Building Bazley's bound for ¹A₁, ³B₁ and ¹B₁ in He₂H₂⁴⁺ (pair of crossed bonds R apart, R = 1.5 bohr)

Two electrons move in the continuum around fixed nuclei: the bonds He(1)–He(2) and H(1)–H(2) have length R and are perpendicular to each other and to the line between their midpoints, which are R apart, where R = 1.5. In atomic units Ĥ = h₁ + h₂ + 1/r₁₂, with h = −∇²/2 − 2/r_He(1) − 2/r_He(2) − 1/r_H(1) − 1/r_H(2). Energies omit the nuclear repulsion, 1/1.5 + 4/1.5 + 4·2/1.837 ≈ 7.688. The point group is C2v, with He(1) at (0.75, 0, −0.50), He(2) at (−0.75, 0, −0.50), H(1) at (0, 0.75, 1.00) and H(2) at (0, −0.75, 1.00). In each of the sectors ¹A₁ (totally symmetric), ³B₁ (transforming like x) and ¹B₁, the levels are E₀ ≤ E₁ ≤ …, with each multiplet counted once. Which configurations carry the lower bound on E₀?

Bounds are rounded outwards (lower ones down, upper ones up). Gaps and percentages come from the printed numbers.

The states of h below −0.84 are counted by the eigenvalues above 1 of its Birman–Schwinger kernel. Expanding that in 2024 Sturmians, with a bound on the rest, shows that eigenvalue number 30 is at most 0.968, so there are only 29: 12×a₁ + 7×b₁ + 7×b₂ + 3×a₂. Gaussian orbitals |i⟩ approximate those, and 4×a₁ + 2×b₁ + b₂ + a₂ more, marked °, allow for correlation. Bounds on their residuals prove h ≥ Σ eᵢ|i⟩⟨i| − 0.84(1 − P), where P projects on all 37. These are the main ones used below, with their radius about the centre of charge, their mean inverse distance from each kind of centre (which shows where they sit) and their e:

orbital | √⟨r²⟩ | ⟨1/r_He(1)⟩ | ⟨1/r_H(1)⟩ | e
1a₁ | 1.03 | 1.35 | 0.62 | −4.822
1b₁ | 1.22 | 1.44 | 0.54 | −3.879
2a₁ | 1.43 | 0.70 | 1.03 | −3.241
3a₁ | 2.2 | 0.62 | 0.47 | −2.134
2b₁ | 2.0 | 0.60 | 0.60 | −1.997
4a₁ | 2.0 | 0.69 | 0.49 | −1.978
3b₁ | 2.7 | 0.54 | 0.36 | −1.645
7a₁ | 3.4 | 0.42 | 0.40 | −1.226
7b₁ | 4.8 | 0.31 | 0.23 | −0.957
13a₁° | 2.7 | 0.77 | 0.62 | −0.672
9b₁° | 2.8 | 1.05 | 0.43 | −0.274

Without repulsion a configuration has its bare energy, the sum of its e. A state with an electron outside P is only known to lie above −4.822 − 0.84 = −5.662, a ceiling on every bound from these orbitals. Bazley's projection restores part of the repulsion: by Cauchy–Schwarz, 1/r₁₂ is at least the operator that is (Q r₁₂ Q)⁻¹ on a set Q of configurations and 0 elsewhere, so that replacement lowers every level. A bound is set either by an eigenvalue of the matrix inside Q or by something left outside. Q starts from the lowest configuration. Each later step adds the lowest one outside if that holds the bound down, and otherwise the one that gains most at that step. The first few give a certificate: with their bare energies D on a diagonal and a rounded matrix M ≥ Q r₁₂ Q, completing squares in D + M⁻¹ − x leaves as many negative ones as there are eigenvalues below x. That is done with the exact M⁻¹ and shown rounded, without terms under 0.0005, and rounding M and x can leave it a little below the table's row for the same configurations. The conclusions use each table's last row, and not these short certificates.

¹A₁ has 16·17/2 (a₁⊗a₁) + 9·10/2 (b₁⊗b₁) + 8·9/2 (b₂⊗b₂) + 4·5/2 (a₂⊗a₂) = 227 configurations. From above, 128 correlated Gaussians give −8.6915, which leaves 0.9525 to recover from bare (1a₁)².

added to Q | its bare energy | bound set by | E₀ ≥ | recovered
(1a₁)² | −4.822 − 4.822 = −9.644 | Q's matrix | −8.845 | 83.9%
(1b₁)² | −3.879 − 3.879 = −7.758 | Q's matrix | −8.814 | 87.1%
1a₁ 3a₁ | −4.822 − 2.134 = −6.956 | Q's matrix | −8.797 | 88.9%
(2a₁)² | −3.241 − 3.241 = −6.482 | Q's matrix | −8.792 | 89.4%
1a₁ 2a₁ | −4.822 − 3.241 = −8.063 | Q's matrix | −8.789 | 89.8%
1a₁ 13a₁° | −4.822 − 0.672 = −5.494 | Q's matrix | −8.786 | 90.1%
1a₁ 7a₁ | −4.822 − 1.226 = −6.048 | Q's matrix | −8.781 | 90.6%
all 227 |  | Q's matrix | −8.734 | 95.5%

For the first three, with x = −8.798:

rows of M | rows of M⁻¹, to four decimals | diagonal of D + M⁻¹ − x
1.251  −0.333  −0.267 | 0.8735  0.1955  0.1034 | 0.0275
−0.333  1.446  0.079 | 0.1955  0.7367  −0.0029 | 1.7767
−0.267  0.079  2.106 | 0.1034  −0.0029  0.4881 | 2.3301

The quadratic form is about 2.330(v₃ + 0.044v₁ − 0.001v₂)² + 1.777(v₂ + 0.110v₁)² + 0.0013v₁². Outside Q nothing is below 1a₁ 2a₁ at −8.063, so E₀ ≥ −8.798, against the table's −8.797.

³B₁ has 16·9 (a₁⊗b₁) + 8·4 (b₂⊗a₂) = 176 configurations. From above, 128 correlated Gaussians give −8.0466, which leaves 0.6544 to recover from bare 1a₁ 1b₁.

added to Q | its bare energy | bound set by | E₀ ≥ | recovered
1a₁ 1b₁ | −4.822 − 3.879 = −8.701 | Q's matrix | −8.112 | 90.0%
1b₁ 4a₁ | −3.879 − 1.978 = −5.857 | Q's matrix | −8.102 | 91.5%
1b₁ 3a₁ | −3.879 − 2.134 = −6.013 | Q's matrix | −8.096 | 92.5%
1b₁ 13a₁° | −3.879 − 0.672 = −4.551 | Q's matrix | −8.093 | 92.9%
1b₁ 7a₁ | −3.879 − 1.226 = −5.105 | Q's matrix | −8.088 | 93.7%
1a₁ 3b₁ | −4.822 − 1.645 = −6.467 | Q's matrix | −8.085 | 94.1%
1a₁ 9b₁° | −4.822 − 0.274 = −5.096 | Q's matrix | −8.083 | 94.4%
all 176 |  | Q's matrix | −8.064 | 97.3%

For the first three, with x = −8.098:

rows of M | rows of M⁻¹, to four decimals | diagonal of D + M⁻¹ − x
1.699  −0.275  −0.222 | 0.6076  0.0723  0.0559 | 0.0046
−0.275  2.207  0.133 | 0.0723  0.4633  −0.0204 | 2.7043
−0.222  0.133  2.239 | 0.0559  −0.0204  0.4534 | 2.5384

The quadratic form is about 2.704(v₂ + 0.027v₁ − 0.008v₃)² + 2.538(v₃ + 0.022v₁)² + 0.0014v₁². Outside Q nothing is below 1b₁ 2a₁ at −7.120, so E₀ ≥ −8.098, against the table's −8.096.

¹B₁ has 16·9 (a₁⊗b₁) + 8·4 (b₂⊗a₂) = 176 configurations. From above, 128 correlated Gaussians give −7.5183, which leaves 1.1827 to recover from bare 1a₁ 1b₁.

added to Q | its bare energy | bound set by | E₀ ≥ | recovered
1a₁ 1b₁ | −4.822 − 3.879 = −8.701 | Q's matrix | −7.731 | 82.0%
1a₁ 3b₁ | −4.822 − 1.645 = −6.467 | Q's matrix | −7.717 | 83.2%
1a₁ 9b₁° | −4.822 − 0.274 = −5.096 | Q's matrix | −7.707 | 84.0%
1a₁ 7b₁ | −4.822 − 0.957 = −5.779 | Q's matrix | −7.698 | 84.8%
1b₁ 2a₁ | −3.879 − 3.241 = −7.120 | Q's matrix | −7.690 | 85.5%
1b₁ 3a₁ | −3.879 − 2.134 = −6.013 | Q's matrix | −7.683 | 86.1%
1a₁ 2b₁ | −4.822 − 1.997 = −6.819 | Q's matrix | −7.676 | 86.7%
all 176 |  | Q's matrix | −7.603 | 92.8%

For the first three, with x = −7.709:

rows of M | rows of M⁻¹, to four decimals | diagonal of D + M⁻¹ − x
1.032  −0.222  −0.141 | 1.0004  0.0972  0.0771 | 0.0084
−0.222  2.581  −0.372 | 0.0972  0.4061  0.0717 | 1.6481
−0.141  −0.372  2.299 | 0.0771  0.0717  0.4513 | 3.0643

The quadratic form is about 3.064(v₃ + 0.025v₁ + 0.023v₂)² + 1.646(v₂ + 0.058v₁)² + 0.0010v₁². Outside Q nothing is below 1b₁ 2a₁ at −7.120, so E₀ ≥ −7.709, against the table's −7.707.

Taking out of the full Q every configuration with an orbital of one symmetry lowers the bounds by:

orbitals | ¹A₁ | ³B₁ | ¹B₁
a₁ | 0.910 (to bare (1a₁)²) | 0.637 (to bare 1a₁ 1b₁) | 1.098 (to bare 1a₁ 1b₁)
b₁ | 0.041 | 0.637 (to bare 1a₁ 1b₁) | 1.098 (to bare 1a₁ 1b₁)
b₂ | 0.008 | 0.001 | 0.011
a₂ | 0.002 | 0.001 | 0.011

The full bounds took 35 s. In the vector that attains each (uncertified), the slack comes from the projected repulsion and from replacing h by e. Those two parts reach from the unrounded bound up to that vector's own true energy, and so need not add up to the gap to the Gaussians' upper bound. That gap is also given relative to the ionization energy (the ion's ground energy, from a separate trial function, less this level's upper bound: −4.819 + 8.691 = 3.872 for ¹A₁, −4.819 + 8.046 = 3.227 for ³B₁, −4.819 + 7.518 = 2.699 for ¹B₁).

sector | leading weights | true − projected repulsion | ⟨h₁ + h₂⟩ − bare | gap
¹A₁ | (1a₁)² 0.971, (1b₁)² 0.017, 1a₁ 3a₁ 0.0037 | 0.8899 − 0.8471 = 0.0428 | 0.0073 | 0.0425 (1.1%)
³B₁ | 1a₁ 1b₁ 0.995, 1b₁ 4a₁ 0.0011, 1b₁ 3a₁ 0.00078 | 0.6334 − 0.6248 = 0.0086 | 0.0091 | 0.0174 (0.54%)
¹B₁ | 1a₁ 1b₁ 0.965, 1b₁ 2a₁ 0.013, 1a₁ 3b₁ 0.0070 | 1.1094 − 1.0191 = 0.0903 | 0.0115 | 0.0847 (3.1%)